Gap of a frustration-free condensate with 5 modes

N bosons with annihilators a, b, c, d, e have the Hamiltonian H/N, where H = B₁†B₁ + B₂†B₂ + B₃†B₃ + B₄†B₄ + B₅†B₅ + B₆†B₆ + B₇†B₇ + B₈†B₈ and
B₁ = ac − b²
B₂ = ad − b²
B₃ = ae − bd
B₄ = be − c²
B₅ = be − cd
B₆ = c² − cd
B₇ = cd − d²
B₈ = ce − de
Bound the least nonzero level Δ as N → ∞.

All bounds are rounded outwards (lower ones down, upper ones up). The percentage width comes from the printed bounds.

H is a sum of positive terms hᵢⱼ, one for each pair of particles. On monomials in the creation operators it acts by differentiation, and is an integer matrix. It conserves n(b) + 2n(c) + 2n(d) + 3n(e). Two particles: H = [[1,0,−2], [0,1,−2], [−1,−1,4]] on ac,ad,b²; H = [[1,−1], [−1,1]] on ae,bd; H = [[2,−2,−1,0], [−1,4,−1,0], [−1,−2,3,−2], [0,0,−1,2]] on be,c²,cd,d²; H = [[1,−1], [−1,1]] on ce,de; and H = 0 on any other pair. So a pair term has norm at most 5.303.

Upper bounds. A condensate φ on which every B vanishes has zero energy. Move one boson to an eigenvector of the weighted sum of ∇B∇Bᵀ/|φ|². That state is an eigenstate of H/N up to an error of order 1/√N, so each nonzero eigenvalue x is at least Δ. A search for condensates with low x gave these examples. By amplitudes a:b:c:d:e,
1:0:0:0:0 has [[0,0,0,0,0], [0,0,0,0,0], [0,0,1,0,0], [0,0,0,1,0], [0,0,0,0,1]], x²(x − 1)³ = 0, so Δ ≤ 1.
0:0:0:0:1 has [[1,0,0,0,0], [0,2,0,0,0], [0,0,1,−1,0], [0,0,−1,1,0], [0,0,0,0,0]], x²(x − 1)(x − 2)² = 0, so Δ ≤ 1.
27:9:3:3:1 has [[19,−111,81,72,27], [−111,659,−495,−462,−63], [81,−495,793,−10,−81], [72,−462,−10,838,−270], [27,−63,−81,−270,891]]/829, so Δ ≤ 0.8766.
1:1:1:1:1 has [[3,−5,1,0,1], [−5,11,−5,−2,1], [1,−5,9,−2,−3], [0,−2,−2,6,−2], [1,1,−3,−2,3]]/5, x²(125x³ − 800x² + 1550x − 936) = 0, so Δ ≤ 1.286.
1:2:4:4:8 has [[96,−64,4,−12,8], [−64,176,−100,−28,28], [4,−100,177,−80,−24], [−12,−28,−80,117,−10], [8,28,−24,−10,9]]/101, x²(1030301x³ − 5865575x² + 10070003x − 5167353) = 0, so Δ ≤ 0.9566.

Lower bounds. H² sums products of pair terms that coincide (≥ 0), share one particle (T) or are disjoint (R ≥ 0). If T + tR ≥ κH for n particles and some fixed t, averaging over the n-subsets of N particles gives T + tR(n − 3)/(N − 3) ≥ κH(N − 2)/(n − 2). For large N the left side is at most H², so Δ ≥ κ/(n − 2). For n = 3, κ is the least generalized eigenvalue away from the zero mode. On the worst classes of connected states on which H acts:
a²c,a²d,ab²: H = [[2,0,−2], [0,2,−2], [−2,−2,4]], T = [[2,0,−2], [0,2,−2], [−2,−2,4]], (κ − 1)² = 0, κ = 1
a²e,abc,abd,b³: H = [[2,0,−1,0], [0,1,0,−6], [−2,0,2,−6], [0,−1,−1,12]], T = [[2,0,−2,6], [0,4,4,−48], [−4,4,7,−54], [2,−8,−9,96]], κ³ − 9κ² + 7κ + 4 = 0, κ = −0.3790
abe,ac²,acd,ad²,b²c,b²d: H = [[3,−2,−1,0,0,−2], [−1,6,−1,0,−2,0], [−1,−2,5,−2,−2,−2], [0,0,−1,4,0,−2], [0,−2,−1,0,4,0], [−1,0,−1,−2,0,6]], T = [[5,−6,−1,4,6,−12], [−3,18,−4,0,−8,4], [−1,−8,14,−8,−4,−6], [2,0,−4,10,2,−8], [3,−8,−2,2,2,2], [−6,4,−3,−8,2,20]], 55κ⁵ − 507κ⁴ + 1366κ³ − 176κ² − 3499κ + 2926 = 0, κ = −1.513
ace,ade,b²e,bc²,bcd,bd²: H = [[3,−1,−2,0,−1,0], [−1,3,−2,0,0,−2], [−1,−1,8,−2,−1,0], [0,0,−2,4,−1,0], [−1,0,−2,−2,4,−2], [0,−1,0,0,−1,4]], T = [[6,−4,−8,6,−3,4], [−4,7,−10,4,5,−10], [−4,−5,40,−12,−6,2], [3,2,−12,2,0,0], [−3,5,−12,0,7,−6], [2,−5,2,0,−3,10]], 61κ⁵ − 573κ⁴ + 1404κ³ + 65κ² − 2357κ + 1070 = 0, κ = −1.227
ae²,bce,bde,c³,c²d,cd²,d³: H = [[2,0,−1,0,0,0,0], [0,3,−1,−6,−2,0,0], [−2,−1,4,0,−2,−2,0], [0,−1,0,12,−2,0,0], [0,−1,−1,−6,10,−4,0], [0,0,−1,0,−4,8,−6], [0,0,0,0,0,−2,6]], T = [[2,1,−4,0,2,2,0], [2,9,−3,−48,−6,8,0], [−8,−3,12,18,−8,−10,6], [0,−8,3,102,−30,6,0], [2,−3,−4,−90,84,−48,18], [2,4,−5,18,−48,60,−54], [0,0,1,0,6,−18,30]], 34κ⁶ − 859κ⁵ + 7611κ⁴ − 28135κ³ + 37483κ² + 2445κ − 18671 = 0, κ = −0.5939
be²,c²e,cde,d²e: H = [[4,−2,−1,0], [−2,6,−2,0], [−2,−4,5,−4], [0,0,−2,4]], T = [[8,−6,−2,2], [−6,24,−12,6], [−4,−24,25,−22], [2,6,−11,14]], 10κ³ − 95κ² + 261κ − 207 = 0, κ = 1.407
That proves nothing.
For n = 4, t = 1, κ is the least generalized eigenvalue away from the zero mode. On the worst classes of connected states on which H acts:
a³e,a²bc,a²bd,ab³: H = [[3,0,−1,0], [0,2,0,−6], [−3,0,3,−6], [0,−2,−2,12]], T + R = [[6,0,−4,6], [0,10,8,−54], [−12,8,16,−60], [6,−18,−20,108]], κ³ − 12κ² + 27κ − 8 = 0, κ = 0.3488
a²be,a²c²,a²cd,a²d²,ab²c,ab²d,b⁴: H = [[4,−2,−1,0,0,−2,0], [−1,8,−1,0,−2,0,0], [−1,−2,7,−2,−2,−2,0], [0,0,−1,6,0,−2,0], [0,−4,−2,0,5,0,−12], [−2,0,−2,−4,0,7,−12], [0,0,0,0,−1,−1,24]], T + R = [[12,−12,−2,8,6,−16,24], [−6,44,−8,0,−14,4,24], [−2,−16,36,−16,−10,−12,48], [4,0,−8,28,2,−14,24], [6,−28,−10,4,26,14,−288], [−16,8,−12,−28,14,50,−312], [2,4,4,4,−24,−26,480]], 607κ⁶ − 23512κ⁵ + 300708κ⁴ − 1692952κ³ + 4184416κ² − 3100128κ − 1531648 = 0, κ = −0.3282
the 8 states connected to a²ce: κ = 0.01218
the 11 states connected to a²e²: κ = 0.5179
the 11 states connected to ace²: κ = 0.2932
That proves nothing.

Lower bounds on Δ as n grows. Knabe's version uses only the n-particle gap ε and the pair term's norm, and the other columns are κ/(n − 2):
n | largest matrix | gap ε of H ≥ | Knabe (ε − 5.303)/(n − 2) | t = 0 | t = 1 | t = 100 | seconds
3 | 7 | 0.7714 | none | fails (≈ −1.5) | fails (≈ −1.5) | fails (≈ −1.5) | 0.03
4 | 11 | 1.573 | none | fails (≈ −0.54) | fails (≈ −0.16) | 0.174 | 0.06
5 | 17 | 2.396 | none | fails (≈ −0.13) | 0.258 | 0.374 | 0.1
7 | 35 | 4.082 | none | 0.250 | 0.547 | 0.548 | 0.2
10 | 78 | 6.676 | 0.171 | 0.477 | 0.659 | 0.659 | 0.4
15 | 214 | 11.1 | 0.445 | 0.628 | 0.740 | 0.740 | 2

So 0.740 ≤ Δ ≤ 0.8766, a width of 16% of the upper bound. A worst state (uncertified) at n = 15, t = 100 has mean composition 90:3:1:2:4%, against 88:10:1:1:<1% for the best condensate above.